Enclosing the natural occupation numbers of 2-cyanopyrrole

2-Cyanopyrrole, C₅H₄N₂, is the planar ring NH–C(CN)–CH–CH–CH, numbered 1 to 5 in that order, with C6–N7 on C2. The ring atoms lie on a circle in the yz plane, with z pointing from its centre to N1 and numbers increasing from +z towards +y, and outside bonds are radial. It has N1–C2 = 1.38, C2–C3 = 1.40, C3–C4 = 1.42, C4–C5 = 1.39, C5–N1 = 1.36, C2–C6 = 1.42, C6–N7 = 1.16, N–H = 1.01 and C–H = 1.09 Å. Ĥ is the Coulomb Hamiltonian of 8 π electrons (40 more are frozen) in 7 orbitals: π₁² π₂² π₃² π₄² of Hartree–Fock (RHF) in cc-pVDZ, and the 3 virtual π combinations closest to the STO-3G space. Its rounded integrals define a finite-basis problem, not the continuum one. Energies are in mEh, with totals counted from E(RHF) = −300.568 Eh. The Fock levels are π₁ −609 (43% on N1), π₂ −489, π₃ −376 (34% each on C3 and C4), π₄ −319 (34% on C2), π₅ 195 (21% on C3), π₆ 319 (42% on C4) and π₇ 421 (36% on C6). Percentages are uncertified weights of orbitals on atoms and, below, of vectors in excitations i → a of the RHF determinant (only the largest are listed).

ψ is the lowest of 490 ¹A′ states (in Cs), and n₁ ≥ … ≥ n₇ are the eigenvalues of its spin-summed one-electron density matrix. Given sharp floors L under its energy and β under the next level, bound them from the energies E and occupations of trial states φ: configuration interaction truncated by excitation rank. Bounds are rounded outwards. Widths are taken from the printed bounds; other table entries, intermediate steps and diagnostics use unrounded values.

As an exception, sums of occupations come from their rounded bounds. The margin (±) from Weyl's inequality is rounded up.

The second ¹A′ level (35% π₃ → π₅), rounded down, is β = 217. A verified Cholesky factorization of Ĥ − β plus a rank-one term proves that only ψ lies below it (this step needs the whole matrix, and is not timed below). A converged Temple bound gives L ≈ −72.1523. By Eckart, the angle between φ and ψ has sin²θ ≤ (E − L)/(β − L). Half of any orbital's occupation is a probability, sin²α, and no measurement separates two states by more than their angle, so α moves by at most θ. By min–max this holds for each n_k.

CISD lies 3.7153 above L, so θ ≤ arcsin √(3.7153/289.152) ≈ 0.1136. Its n₅ = 0.0688 has α = 0.1866, so ψ's lies between 2 sin²(0.1866 − θ) and 2 sin²(0.1866 + θ), in [0.010, 0.175]. Its n₄ = 1.9397 has α = 1.3963, so ψ's lies between 2 sin²(1.3963 − θ) and 2 sin²(1.3963 + θ), in [1.838, 1.993]. Weyl's inequality with the trace distance gives only n₅ = 0.0688 ± 0.227, which does not even prove it positive. The last column divides by the uncertified true n₅ = 0.0796.
φ | dimension | ms to find φ | E − L | θ ≤ | true θ (uncertified) | n₄ of φ | of ψ | n₅ of φ | of ψ | width/n₅
RHF | 1 | <0.1 | 72.2 | 0.524 | 0.30 | 2 | [1.500, 2] | 0 | [0, 0.500] | 6.3
CISD | 91 | 0.4 | 3.72 | 0.114 | 0.052 | 1.9397 | [1.838, 1.993] | 0.0688 | [0.010, 0.175] | 2.1
CISDT | 255 | 2 | 3.28 | 0.107 | 0.047 | 1.9386 | [1.844, 1.991] | 0.0701 | [0.013, 0.170] | 2.0
CISDTQ | 420 | 5 | 0.0488 | 0.0130 | 0.0045 | 1.9300 | [1.920, 1.940] | 0.0794 | [0.069, 0.090] | 0.26
CISDTQ5 | 480 | 7 | 0.0365 | 0.0113 | 0.0038 | 1.9300 | [1.921, 1.938] | 0.0794 | [0.070, 0.089] | 0.24

With CISDTQ5's θ ≤ 0.0113:
occupation | φ's natural orbital | in φ | α | in ψ
n₁ | 84% π₁ | 1.9883 | 1.4943 | [1.9846, 1.9915]
n₂ | 74% π₃ | 1.9572 | 1.4240 | [1.950, 1.964]
n₃ | 80% π₂ | 1.9525 | 1.4160 | [1.945, 1.960]
n₄ | 86% π₄ | 1.9300 | 1.3826 | [1.921, 1.938]
n₅ | 100% π₅ | 0.0794 | 0.2006 | [0.070, 0.089]
n₆ | 97% π₆ | 0.0514 | 0.1610 | [0.044, 0.059]
n₇ | 97% π₇ | 0.0412 | 0.1441 | [0.035, 0.048]

The weak occupations, from n₅ on, add up to [0.149, 0.196], while 8 less the others gives [0.146, 0.200]. Between 0.02 and 1.98, a common rule for choosing active orbitals, lie n₂ to n₇, and provably no others. Lowering L by 0.1 would widen n₅ to [0.063, 0.098], by 1 to [0.039, 0.133] and by 10 to [0.0005, 0.2819].